Ranking four arrangements of C₃¹⁶⁺ at R = 0.3 bohr

Two electrons move in the continuum around fixed charges Z = 6, 6 and 6. In atomic units Ĥ is the sum of h = −∇²/2 − ΣZ/r for each electron and the Coulomb energies among the electrons and among the centres. With R = 0.3, the shapes are:
(a) C(1), C(2) and C(3) lie on a line in that order, with spacing R (D∞h)
(b) C(1) and C(3) are each a distance R from C(2), at an angle of 90° (C2v, in the yz plane)
(c) C(1) and C(3) are each a distance R from C(2), at an angle of 120° (C2v, in the yz plane)
(d) C(1), C(2) and C(3) form an equilateral triangle of side R (D3h)
How are their lowest singlets and triplets ordered?

Bounds are rounded outwards (lower ones down, upper ones up). Widths come from the printed bounds.

Each shape's own Coulomb energy, and certified bounds on its lowest one-electron levels, are:

shape | centres' energy | lower bounds on the levels of h
(a) | 2·36/0.3 + 36/0.6 = 300 | 1σg −58.388, 1σu −43.706, 2σg −29.124
(b) | 2·36/0.3 + 36/0.4243 ≈ 324.85 | 1a₁ −61.783, 1b₂ −42.802, 2a₁ −36.459
(c) | 2·36/0.3 + 36/0.5196 ≈ 309.28 | 1a₁ −59.705, 1b₂ −43.492, 2a₁ −33.183
(d) | 3·36/0.3 = 360 | 1a₁′ −65.966, 1e′ −40.691, 1a₂″ −30.631

The electrons' repulsion is positive, so filling those levels gives a lower bound, called bare. Bazley's bound restores part of the repulsion, by the Cauchy–Schwarz inequality 1/r₁₂ ≥ (Q r₁₂ Q)⁻¹ on a set Q of orbital pairs. Correlated Gaussians give the upper bound. If that lies below Bazley's bound ρ on the next level of the same symmetry (or a later one, if several are treated together), their residual, weighted by the inverse kinetic energy, gives a third lower bound (Temple and Lehmann). The lowest singlet has no node and so is totally symmetric, while for other spins the lower bounds are taken over every symmetry and Gaussians are tried in the likeliest. The leading configurations' weights are uncertified. Energies below include the centres' own, unrounded. Each enclosure's width is divided by the difference between the table's highest and lowest upper bounds, and braces group overlapping enclosures.

singlet | lowest found | bare | Bazley | best enclosure | width
(a) | ¹Σg⁺ (1σg)² over 99% | 183.224 | 187.013 | [187.2613101, 187.2613340] | 0.000053%
(b) | ¹A₁ (1a₁)² over 99% | 201.286 | 205.160 | [205.4491513, 205.4492239] | 0.00016%
(c) | ¹A₁ (1a₁)² over 99% | 189.872 | 193.693 | [193.9548281, 193.9548839] | 0.00012%
(d) | ¹A₁′ (1a₁′)² over 99% | 228.068 | 232.145 | [232.418230, 232.418249] | 0.000042%

So (a) < (c) < (b) < (d), with (a) the lowest of these by at least 6.6934941. Of 6 comparisons with the upper bounds, the bare bounds settle 6, Bazley's 6 and the best 6. Without the centres' energy the order is (d) < (b) < (c) < (a).

triplet | lowest found | bare | Bazley | best enclosure | width
(a) | ³Σu⁺ 1σg 1σu over 99% | 197.906 | 200.236 | [200.2713685, 200.2714067] | 0.000068%
(b) | ³B₂ 1a₁ 1b₂ over 99% | 220.267 | 222.793 | [222.870622, 222.870748] | 0.00023%
(c) | ³B₂ 1a₁ 1b₂ over 99% | 206.085 | 208.498 | [208.5609877, 208.5610717] | 0.00015%
(d) | ³E′ 1a₁′ 1e′ over 99% | 253.343 | 256.056 | [256.113208, 256.113763] | 0.00099%

So (a) < (c) < (b) < (d), with (a) the lowest of these by at least 8.2895810. Of 6 comparisons with the upper bounds, the bare bounds settle 6, Bazley's 6 and the best 6. Without the centres' energy the order is (d) < (b) < (c) < (a).